Weighted cluster bounds for the Hubbard model on the stub chain at n = 7/9

Spin-½ electrons move on an infinite one-dimensional lattice with sites A, B and C in each cell. Each cell's bonds, with the far end's cell offset in brackets, are of two types:
  α (backbone): A–B, B–A(1), with t = 1
  β (stubs): A–C, with t = 0.5
Coordination numbers are 3 for A, 2 for B, and 1 for C.

  H = −Σ_bonds t T_ij + Σ_sites U d_i,

with T_ij = Σ_σ (c†_iσ c_jσ + h.c.), n_i = n_i↑ + n_i↓ and d_i = n_i↑ n_i↓. Here U = 1. There are n = 7/9 electrons per site, or 7/3 per cell, and e is the ground-state energy per site. How well do clusters of 2 to 8 sites, and stars, bound e from below?

Bounds are rounded outwards (lower ones down, upper ones up), and levels are rounded down unless marked “about”. Unless stated otherwise, gaps and percentages come from the printed numbers.

Single bonds. Sharing each site's terms equally among its bonds writes H − μ Σ n_i, with μ = −0.5, as a sum of two-site operators h.
  α, 2 per cell (1 = A, 2 = B): h = −T_12 + (1/3) d_1 + 0.5 d_2 + (1/6) n_1 + 0.25 n_2. Its covalent and two ionic singlets form [[5/12, −√2, −√2], [−√2, 2/3, 0], [−√2, 0, 1]]. With N = 0 to 4 electrons the lowest levels are 0, 5/24 − (1/24)√577 ≥ −0.7926, −1.3915, 25/24 − 0.125√65 ≥ 0.0338 and 5/3.
  β, 1 per cell (1 = A, 2 = C): h = −0.5 T_12 + (1/3) d_1 + d_2 + (1/6) n_1 + 0.5 n_2. Its covalent and two ionic singlets form [[2/3, −0.5√2, −0.5√2], [−0.5√2, 2/3, 0], [−0.5√2, 0, 2]]. The levels are 0, 1/3 − (1/6)√10 ≥ −0.1938, −0.1653, 5/3 − 0.5√2 ≥ 0.9595 and 8/3.
A cell has ⟨Σ n_i⟩ = 7/3, so e ≥ [2 × (−1.3915) − 0.1938 − 0.5 × 7/3]/3 ≥ −1.3812.

Stars. Give each site its own terms and half of each of its bonds. Its neighbours then enter through a single orbital 2, with hopping ½√(Σt²).
  A: Σt² = 2 × 1² + 0.5², so h = −0.75 T_12 + d_1, with lowest levels 0, −0.75, −1.3293, 0.5 − 0.25√13 ≥ −0.4014 and 1 for N = 0 to 4.
  B: Σt² = 2 × 1², so h = −√0.5 T_12 + d_1, with lowest levels 0, −0.5√2 ≥ −0.7072, −1.2470, 0.5 − 0.5√3 ≥ −0.3661 and 1 for N = 0 to 4.
  C: Σt² = 0.5², so h = −0.25 T_12 + d_1, with lowest levels 0, −0.25, −0.4010, 0.5 − 0.25√5 ≥ −0.0591 and 1 for N = 0 to 4.
So e ≥ [−1.3293 − 1.2470 − 0.4010]/3 ≥ −0.9925.

Upper bounds come from trial states. Uncorrelated sites, filled at random so as to minimize just the on-site terms, have energy 0. A Hartree–Fock state in a quadrupled cell (local spins up to 0.24, hardly any net spin) gives e ≤ −0.7895. Matrix-product states of bond dimension 16, 40 and 100 give e ≤ −0.8002, −0.8047 and −0.8052. A gap is the distance from a lower bound to −0.8052, relative to the energy 0.8052 gained over the uncorrelated sites.

Anderson's clusters. Averaging a ground state over the lattice's symmetries keeps its energy and gives equivalent terms equal means. So if a cluster operator h has the same total coefficient, for each type of term, as one cell of H − μ Σ n_i, then 3e − (7/3)μ = ⟨h⟩, which is at least the lowest level λ of h over all sectors of particle number and Sᶻ. Each bound has its own best μ, and a cluster's means refer to a mixture of the lowest states of h with the right density. The table gives the lower bound on e when each total is shared equally, and when the shares are optimized. Sites are named by position, so B1 is site B of cell 1.
row | sites | shape | bonds | largest sector | equal weights | optimized | gap | seconds
(a) | A0 B0 C0 | path | 1α 1β | 9 | −1.2225 | −1.2225 | 52% | <0.1
(b) | B0 A1 B1 C1 | star | 2α 1β | 36 | −0.8992 | −0.8992 | 12% | <0.1
(c) | A0 B0 A1 B1 C1 | tree | 3α 1β | 100 | −0.9517 | −0.8669 | 7.7% | 0.2
(d) | A0 B0 A1 B1 C1 A2 | tree | 4α 1β | 400 | −0.9327 | −0.8580 | 6.6% | 0.4
(e) | A0 B0 A1 B1 C1 A2 B2 | tree | 5α 1β | 1225 | −0.9463 | −0.8507 | 5.7% | 2
(f) | B0 A1 B1 C1 A2 B2 C2 | tree | 4α 2β | 1225 | −0.8604 | −0.8380 | 4.1% | 1
(g) | B0 A1 B1 A2 B2 C2 A3 B3 | tree | 6α 1β | 4900 | −0.9280 | −0.8464 | 5.1% | 11
With equal weights (c), (d), (e) and (g) each lose to some smaller cluster. Optimized, (d) with 6 sites beats every equal-weight row.

Number the sites as listed, from 1. Row (c) has bonds α 12 23 34, β 35. Its optimized weights, at μ = 0.07, round to
  h = −0.22 T_12 − T_23 − 0.78 T_34 − 0.5 T_35 + 0.05 d_1 + 0.95 d_3 + 0.8 d_2 + 0.2 d_4 + d_5 + 0.09 n_1 − 0.16 n_3 + 0.01 n_2 − 0.08 n_4 − 0.07 n_5.
With 0, 1, 2, … electrons the lowest levels are about 0.00, −1.47, −2.67, −2.744, −2.764, −2.765, −2.52, −2.15, −1.34, 0.48, 2.58. The proved minimum gives e ≥ [−2.7648 + 0.07 × 7/3]/3 ≥ −0.8672. A separate certificate, not shown, has less rounded coefficients, and its own minimum over all particle numbers gives −0.8669.

Row (d) has bonds α 12 23 34 46, β 35. Its optimized weights, at μ = 0.02, round to
  h = −0.35(T_12 + T_46)/2 − 1.65(T_23 + T_34)/2 − 0.5 T_35 + 0.02(d_1 + d_6)/2 + 0.98 d_3 + (d_2 + d_4)/2 + d_5 + 0.1(n_1 + n_6)/2 − 0.12 n_3 − 0.02(n_2 + n_4)/2 − 0.02 n_5.
The levels are about 0.00, −1.35, −2.44, −2.54, −2.610, −2.621, −2.594, −2.44, −2.14, −1.67, −0.86, 0.87, 2.88. The proved minimum gives e ≥ [−2.6207 + 0.02 × 7/3]/3 ≥ −0.8581. Keeping more decimals of the minimum gives −0.8580.

Row (f) has bonds α 12 23 35 56, β 24 57. In its certificate, at μ = 0.07, h is the sum over rows of the coefficient times the average of the operators.
operators | equal share | mean at equal shares (uncertified) | optimized coefficient, rounded
T_ij on α bonds, total −2:
  T_12, T_56 | 1/2 | 1.45 | −0.67
  T_23, T_35 | 1/2 | 1.10 | −1.33
d_i on B, total 1:
  d_1, d_6 | 2/3 | 0.08 | 0.12
  d_3 | 1/3 | 0.10 | 0.88
n_i on B, total −0.07:
  n_1, n_6 | 2/3 | 0.66 | −0.03
  n_3 | 1/3 | 0.70 | −0.04
The terms that leave no choice add −0.5(T_24 + T_57)/2 + (d_2 + d_5)/2 + (d_4 + d_7)/2 − 0.07(n_2 + n_5)/2 − 0.07(n_4 + n_7)/2.
The levels are about 0.00, −1.07, −1.96, −2.34, −2.676, −2.676, −2.678, −2.631, −2.56, −2.30, −1.90, −1.24, −0.50, 0.92, 2.58. The proved minimum gives e ≥ [−2.6780 + 0.07 × 7/3]/3 ≥ −0.8383. A separate certificate with less rounded coefficients gives −0.8380. Equal weights let ⟨T_12⟩ exceed ⟨T_23⟩ by 0.35, and the optimum brings both to about 1.22.

Reweighting (f) gains 0.0224, or 41% of its gap at equal weights. By the unrounded bounds of separate runs, reweighting only T_ij gives 59% of that gain, only d_i gives 1% and only n_i gives under 1%. Reweighting all but T_ij gives 2%, all but d_i gives 80% and all but n_i gives over 99%.

The gap 0.0328 of (f) splits among the terms of H by the difference of their uncertified means:
term | coefficient per site | mean in the bound | in the best trial state | part of the gap
T_ij on α bonds | −2/3 | 1.2179 | 1.1556 | 0.042
T_ij on β bonds | −1/6 | 0.7729 | 0.8679 | −0.016
d_i on A | 1/3 | 0.1771 | 0.1833 | 0.002
d_i on B | 1/3 | 0.1099 | 0.1212 | 0.004
d_i on C | 1/3 | 0.0214 | 0.0248 | 0.001

Result: −0.8380 ≤ e ≤ −0.8052, a gap of 4.1%. The lower bound comes from the separate certificate for row (f). The best mean-field energy found, −0.7895, is too high by 0.0157 to 0.0485.